Completing the square for a quadratic-plus-cubic potential in three dimensions

(a) A particle in three dimensions has H = −∇² + V with V = r³/2 + r² (ħ²/2m = 1). E₀ is its lowest energy. Bound E₀ from below by factorizing H, and from above by a trial state.
(b) E₀ is its lowest energy with angular momentum ℓ = 2. The rest is as in (a).
(c) E₀ is its lowest energy with angular momentum ℓ = 3. The rest is as in (a).

Bounds are rounded outwards (lower ones down, upper ones up). Gaps, and the percentages by which bounds miss, come from the rounded numbers as printed.

(a) The ground state has no node, so work among radial states. Here ∇²ψ = ψ″ + 2ψ′/r, with weight r².

For real W(r), integrating ‖ψ′ + Wψ‖² by parts gives H = A†A + U, with A = d/dr + W and U = V + div W − W², where div W = W′ + 2W/r (it is enough to treat ψ that vanish near r = 0). As A†A ≥ 0, E₀ ≥ inf U, and a number lies under U if the difference can be written with no negative term.

With W = ar, U = r³/2 + (1 − a²)r² + 3a, and inf U is largest near a = 1.34. For W = 11r/8,
  div W = 33/8 and W² = 121r²/64
  U = r³/2 − 57r²/64 + 33/8
  U − 37/10 = r³/2 − 57r²/64 + 17/40 = (r − 5/4)²(r/2 + 1/68) + (375/1088)(r − 27/25)² ≥ 0
so E₀ ≥ 37/10 = 3.7.

With W = kr + b + a/r, U = r³/2 + (1 − k²)r² − 2bkr − 2ak − b² + 3k + (2b − 2ab)/r + (a − a²)/r², and inf U is largest near a = 0.0465, b = −0.155 and k = 1.46. For W = 29r/20 − 3/20 + 1/(20r),
  div W = 87/20 − 3/(10r) + 1/(20r²) and W² = 841r²/400 − 87r/200 + 67/400 − 3/(200r) + 1/(400r²)
  U = r³/2 − 441r²/400 + 87r/200 + 1673/400 − 57/(200r) + 19/(400r²)
  r²(U − 113/30) = r⁵/2 − 441r⁴/400 + 87r³/200 + 499r²/1200 − 57r/200 + 19/400 = (r − 1/3)²[(r − 11/10)²(r/2 + 1997/7116) + (11907/237200)(r − 683/567)²] + 77r/16200 + 163/97200 ≥ 0
so E₀ ≥ 113/30 > 3.766.

Upper bound. The mean energy of any trial state is at least E₀. The state ψ = e^(−a²r²/2) has ⟨rⁿ⁺²⟩/⟨rⁿ⟩ = (n + 3)/(2a²) and ⟨r⟩ = 2/(√π·a), and kinetic energy 3a²/2. So ⟨H⟩ = 3a²/2 + 2/(√π·a³) + 3/(2a²), which has a minimum near a = 1.18, and a = 19/16 gives E₀ ≤ 1083/512 + 8192/(6859√π) + 384/361 < 3.853.

So 3.766 ≤ E₀ ≤ 3.853, a gap of 2.3% of the zero-point energy. Numerically (uncertified) E₀ ≈ 3.8497. On the same scale the lower bounds 3.700 and 3.766 miss it by 3.9% and 2.2%, and the upper by 0.086%. In the numerical state, and for the last W, ⟨A†A⟩ makes up 5% of E₀ − 113/30 and ⟨U − 113/30⟩ the other 95%.

(b) Writing ψ = r²Yf(r), with Y a spherical harmonic, makes f a radial function in 7 dimensions, with ∇²f = f″ + 6f′/r and weight r⁶.

For real W(r), integrating ‖f′ + Wf‖² by parts gives H = A†A + U, with A = d/dr + W and U = V + div W − W², where div W = W′ + 6W/r (it is enough to treat f that vanish near r = 0).

With W = ar, U = r³/2 + (1 − a²)r² + 7a, and inf U is largest near a = 1.47. For W = 3r/2,
  div W = 21/2 and W² = 9r²/4
  U = r³/2 − 5r²/4 + 21/2
  U − 28/3 = r³/2 − 5r²/4 + 7/6 = (r − 5/3)²(r/2 + 5/12) + 1/108 ≥ 0
so E₀ ≥ 28/3 > 9.333.

Upper bound. The state f = e^(−a²r²/2) has ⟨rⁿ⁺²⟩/⟨rⁿ⟩ = (n + 7)/(2a²) and ⟨r⟩ = 16/(5√π·a), and kinetic energy 7a²/2. So ⟨H⟩ = 7a²/2 + 32/(5√π·a³) + 7/(2a²), which has a minimum near a = 1.23, and a = 37/30 gives E₀ ≤ 9583/1800 + 172800/(50653√π) + 3150/1369 < 9.550.

So 9.333 ≤ E₀ ≤ 9.550, a gap of 2.3% of the height above the bottom of the well. Numerically (uncertified) E₀ ≈ 9.5434. On the same scale the lower bound misses it by 2.2%, and the upper by 0.069%. In the numerical state, ⟨A†A⟩ makes up 2% of E₀ − 28/3 and ⟨U − 28/3⟩ the other 98%.

(c) Writing ψ = r³Yf(r), with Y a spherical harmonic, makes f a radial function in 9 dimensions, with ∇²f = f″ + 8f′/r and weight r⁸.

For real W(r), integrating ‖f′ + Wf‖² by parts gives H = A†A + U, with A = d/dr + W and U = V + div W − W², where div W = W′ + 8W/r (it is enough to treat f that vanish near r = 0).

With W = ar, U = r³/2 + (1 − a²)r² + 9a, and inf U is largest near a = 1.51. For W = 3r/2,
  div W = 27/2 and W² = 9r²/4
  U = r³/2 − 5r²/4 + 27/2
  U − 37/3 = r³/2 − 5r²/4 + 7/6 = (r − 5/3)²(r/2 + 5/12) + 1/108 ≥ 0
so E₀ ≥ 37/3 > 12.333.

Upper bound. The state f = e^(−a²r²/2) has ⟨rⁿ⁺²⟩/⟨rⁿ⟩ = (n + 9)/(2a²) and ⟨r⟩ = 128/(35√π·a), and kinetic energy 9a²/2. So ⟨H⟩ = 9a²/2 + 64/(7√π·a³) + 9/(2a²), which has a minimum near a = 1.24, and a = 5/4 gives E₀ ≤ 225/32 + 4096/(875√π) + 72/25 < 12.553.

So 12.333 ≤ E₀ ≤ 12.553, a gap of 1.8% of the height above the bottom of the well. Numerically (uncertified) E₀ ≈ 12.5450. On the same scale the lower bound misses it by 1.7%, and the upper by 0.064%. In the numerical state, ⟨A†A⟩ makes up 5% of E₀ − 37/3 and ⟨U − 37/3⟩ the other 95%.